5 to 40 fermions held together by softened gravity

N identical fermions move in the three-dimensional continuum at zero total momentum, with H = Σpᵢ²/2m + Σv(rᵢⱼ) over all pairs and v(r) = −erf(0.25r)/r. Units are ħ = m = 1. They have two spin states. Bound the bottom E of the spectrum when these hold 3 + 2, 3 + 3, 7 + 7 or 20 + 20 particles.

Bounds are rounded outwards (lower ones down, upper ones up), with each boson energy in the summary rounded up. Gaps come from the printed numbers.

Pairs. At zero total momentum H is the sum over pairs of ap² + v with a = 2/N (Hall–Post), so an even pair is above that operator's lowest even level, and an odd pair above its lowest odd one (0 if there is none). Even pairs outnumber odd ones by at most Σ(column − row) over the Young diagram whose columns are the spin populations.
Stars. H is also half the sum, over each choice of a central particle, of the others moving independently around it in ap² + v with a = 1/(N − 1) (Lévy-Leblond). They must fill its levels by Pauli's rule. Let Fₙ be the sum of the lowest n states; labels such as 1p count the levels within a partial wave. A spin state with n particles then contributes [(N − n)Fₙ + nFₙ₋₁]/2.
Upper bounds come from determinants of oscillator orbitals, the lowest being exp(−r²/2s), filled in the order x, y, z, xx, xy, xz, yy, …. With Q quanta, their internal kinetic energy is (Q + (3/2)(N − 1))/2s, and their potential energy is a sum of Talmi integrals Iₖ, the means of v in the densities r²ᵏ exp(−r²/2s). As v is concave in r², any tangent α + λr² lies above it, and that solvable problem bounds E from the same side (envelope theory).

N = 3 + 2. At a = 2/5 the even and odd levels are at least −0.1642 and −0.1055. The diagram gives −2, so at least 6 of the 10 pairs are odd, and E ≥ 4 × (−0.1642) + 6 × (−0.1055) ≥ −1.290. At a = 1/4 the lowest states are at or above −0.1845 (1s) and −0.1319 (1p ×3), so E ≥ F₃ + 3 F₂ + F₁ = 1 × (−0.4483) + 3 × (−0.3164) + 1 × (−0.1845) ≥ −1.582. The determinant has Q = 3 and ⟨H⟩ = 4.5/s + (7/2)I₀ + (11/2)I₁ + I₂. At s = 8.12, I₀, I₁, … ≈ −0.19873, −0.16536, −0.14208, so ⟨H⟩ ≈ 0.5542 − 1.7471 and E ≤ −1.192. The tangent at r = 5.57 has α ≈ −0.2358 and λ ≈ 0.002098, so E ≤ 10α + 9√(10λ) ≤ −1.054.

N = 3 + 3. At a = 1/3 the even and odd levels are at least −0.1724 and −0.1158. The diagram gives −3, so at least 9 of the 15 pairs are odd, and E ≥ 6 × (−0.1724) + 9 × (−0.1158) ≥ −2.077. At a = 1/5 the lowest states are at or above −0.1932 (1s) and −0.1438 (1p ×3), so E ≥ 3 F₃ + 3 F₂ = 3 × (−0.4808) + 3 × (−0.3370) ≥ −2.454. The determinant has Q = 4 and ⟨H⟩ = 5.75/s + 5I₀ + 8I₁ + 2I₂. At s = 7, I₀, I₁, … ≈ −0.20601, −0.17397, −0.15089, so ⟨H⟩ ≈ 0.8214 − 2.7236 and E ≤ −1.902. The tangent at r = 5.25 has α ≈ −0.2424 and λ ≈ 0.002322, so E ≤ 15α + 11.5√(12λ) ≤ −1.716.

N = 7 + 7. At a = 1/7 the even and odd levels are at least −0.2052 and −0.1609. The diagram gives −35, so at least 63 of the 91 pairs are odd, and E ≥ 28 × (−0.2052) + 63 × (−0.1609) ≥ −15.89. At a = 1/13 the lowest states are at or above −0.2237 (1s), −0.1886 (1p ×3), −0.1606 (2s) and −0.1566 (1d ×5), so E ≥ 7 F₇ + 7 F₆ = 7 × (−1.2633) + 7 × (−1.1067) ≥ −16.59. The determinant has Q = 18 and ⟨H⟩ = 18.75/s + (1129/64)I₀ + (821/16)I₁ − (113/32)I₂ + (329/16)I₃ + (321/64)I₄. At s = 4.01, I₀, I₁, … ≈ −0.2302, −0.2046, −0.1841, −0.1675, −0.1540, so ⟨H⟩ ≈ 4.68 − 18.13 and E ≤ −13.45. The tangent at r = 4.49 has α ≈ −0.2565 and λ ≈ 0.002918, so E ≤ 91α + 37.5√(28λ) ≤ −12.62.

N = 20 + 20. At a = 1/20 the even and odd levels are at least −0.2342 and −0.2047. The diagram gives −360, so at least 570 of the 780 pairs are odd, and E ≥ 210 × (−0.2342) + 570 × (−0.2047) ≥ −165.9. At a = 1/39 the lowest states are at or above −0.2471 (1s), −0.2250 (1p ×3), −0.2053 (2s), −0.2039 (1d ×5), −0.1861 (2p ×3) and −0.1838 (1f ×7), so E ≥ 20 F₂₀ + 20 F₁₉ = 20 × (−3.9918) + 20 × (−3.8080) ≥ −156.0. The determinant has Q = 90 and ⟨H⟩ = 74.25/s + ⟨V⟩. At s = 2.1, ⟨H⟩ ≈ 35.4 − 169.3 and E ≤ −133.9. The tangent at r = 3.78 has α ≈ −0.2671 and λ ≈ 0.003537, so E ≤ 780α + 148.5√(80λ) ≤ −129.3.

Summary. The first bound puts every pair in the even level. The gap is between the best lower bound and the upper one, relative to the size of the lower bound.
N | no Pauli rule | parity | stars | upper bound | gap
3 + 2 | −1.642 | −1.290 | −1.582 | −1.192 | 7.6% (parity)
3 + 3 | −2.586 | −2.077 | −2.454 | −1.902 | 8.4% (parity)
7 + 7 | −18.68 | −15.89 | −16.59 | −13.45 | 15% (parity)
20 + 20 | −182.7 | −165.9 | −156.0 | −133.9 | 14% (stars)
Subtracting the energy of a Gaussian state of as many bosons proves that antisymmetry costs at least −1.290 + 1.633 = 0.343 for N = 5, −2.077 + 2.575 = 0.498 for N = 6, −15.89 + 18.64 = 2.75 for N = 14 and −156.0 + 182.6 = 26.6 for N = 40.